Five pairs in 10 random-matrix levels, with constant pairing

A grain has 10 twofold levels at ε₁, …, ε₁₀ = 0, 1.2, 2.7, 3.2, 4.2, 5.4, 6.3, 8.1, 8.2, 9. With b_i† creating a pair in level i and n_i = b_i†b_i = 0 or 1, H = Σ 2ε_i n_i − Σ G_ij b_i†b_j, where G_ij = 0.5 for all i and j. Bound the lowest energy E of 10 electrons that are all paired (252 states).

Bounds are rounded outwards (lower ones down, upper ones up). Gaps come from the printed numbers.

The best single filling of five levels gives E ≤ 22.6 − 2.5 = 20.1. Second-order perturbation theory lowers that by 0.5²/2.4 + 0.5²/4.2 + 0.5²/4.4 + 0.5²/5.4 + … (25 terms) ≈ 0.763, to 19.337, which the bounds below show to be over E. ⟨H⟩ is linear in the positive matrix P_ij = ⟨b_i†b_j⟩ of trace 5, and a single pair's energies are ≥ −1.02, 1.74, 4.63, 6.05, …, so E ≥ 5·(−1.02) = −5.10. Yang's cap of 5·6/10 = 3 on P's eigenvalues gives E ≥ 3·(−1.02) + 2·1.74 ≥ 0.42.

Projected BCS gives E ≤ 18.675 and diagonalization gives E ≤ 18.626, a gain of 1.474 on the single filling, and gaps are shares of that. Minimizing ⟨H⟩ under more and more conditions that every state obeys (⪰ 0 marks a Gram matrix) gives lower bounds:
(1) P ⪰ 0, ⟨n_i⟩ ≤ 1 and Σ⟨n_i⟩ = 5 (55 moments, 20 ms): E ≥ 5.655, gap 880%. This optimum has |P(1,2)| = 1.00, above √((1 − ⟨n₁⟩)(1 − ⟨n₂⟩)) = √((1 − 1.00)(1 − 1.00)), which (2) forbids.
(2) Holes, ⟨b_i b_j†⟩ ⪰ 0 (55 moments, 20 ms): E ≥ 18.129, gap 34%.
(3) Positive density matrices for all 45 sets of two levels (100 moments, 0.1 s): E ≥ 18.129, no gain to these digits.
(4) ⟨n_i n_j⟩ ⪰ 0 and Σ_j ⟨n_i n_j⟩ = 5⟨n_i⟩ (100 moments, 0.1 s): E ≥ 18.544, gap 5.6%.
(5) The 20 matrices ⟨m b_i†b_j + (1 − m) b_j b_i†⟩ ⪰ 0, with m = n_k or 1 − n_k and i, j ≠ k (100 moments, 0.2 s): E ≥ 18.544, no gain to these digits.
(6) Both halves of (5) separately, with Σ_(k≠i,j) ⟨n_k b_i†b_j⟩ = 4 P_ij for i ≠ j (460 moments, 0.3 s): E ≥ 18.558, gap 4.6%.
At (5), dropping (2) gives 18.489, (3) gives 18.141 and (4) gives 18.337.

Some of the moments at some of these optima (uncertified), beside the trial states':
optimum | (1) | (2) | (4) | (6) | projected BCS | diagonalization
⟨n₁⟩ | 1.00 | 0.96 | 0.98 | 0.98 | 0.98 | 0.98
⟨n₂⟩ | 1.00 | 0.93 | 0.97 | 0.97 | 0.97 | 0.97
⟨n₃⟩ | 1.00 | 0.85 | 0.93 | 0.93 | 0.94 | 0.94
⟨n₄⟩ | 1.00 | 0.79 | 0.91 | 0.91 | 0.92 | 0.91
⟨n₅⟩ | 0.49 | 0.64 | 0.80 | 0.80 | 0.82 | 0.81
⟨n₆⟩ | 0.21 | 0.35 | 0.21 | 0.20 | 0.19 | 0.19
⟨n₇⟩ | 0.13 | 0.25 | 0.10 | 0.10 | 0.09 | 0.10
⟨n₈⟩ | 0.06 | 0.09 | 0.04 | 0.04 | 0.04 | 0.04
⟨n₉⟩ | 0.06 | 0.08 | 0.04 | 0.04 | 0.03 | 0.04
⟨n₁₀⟩ | 0.05 | 0.06 | 0.03 | 0.03 | 0.03 | 0.03
P(5,1) | 0.70 | 0.12 | 0.06 | 0.06 | 0.06 | 0.06
P(5,4) | 0.70 | 0.28 | 0.11 | 0.12 | 0.12 | 0.11
P(5,6) | 0.32 | 0.44 | 0.33 | 0.31 | 0.26 | 0.28
P(5,7) | 0.25 | 0.37 | 0.21 | 0.21 | 0.19 | 0.20
P(5,10) | 0.15 | 0.16 | 0.09 | 0.10 | 0.10 | 0.10
P's top eigenvalue | 5.00 | 2.16 | 1.51 | 1.51 | 1.46 | 1.47

So E is 18.558 to 18.626, with the lower bound from step (6), whose own certificate isn't printed. Other sectors are bounded by separate runs of step (6) and of the trial states. With levels 5 and 6 blocked by single electrons (energy 4.2 + 5.4) and four pairs in the rest, the total is 21.310 to 21.316. Breaking that pair changes the energy by 2.684 to 2.758, against 1.2 without interaction. With levels 4 and 6 blocked by single electrons (energy 3.2 + 5.4) and four pairs in the rest, the total is 22.237 to 22.246. Breaking that pair changes the energy by 3.611 to 3.688, against 2.2 without interaction.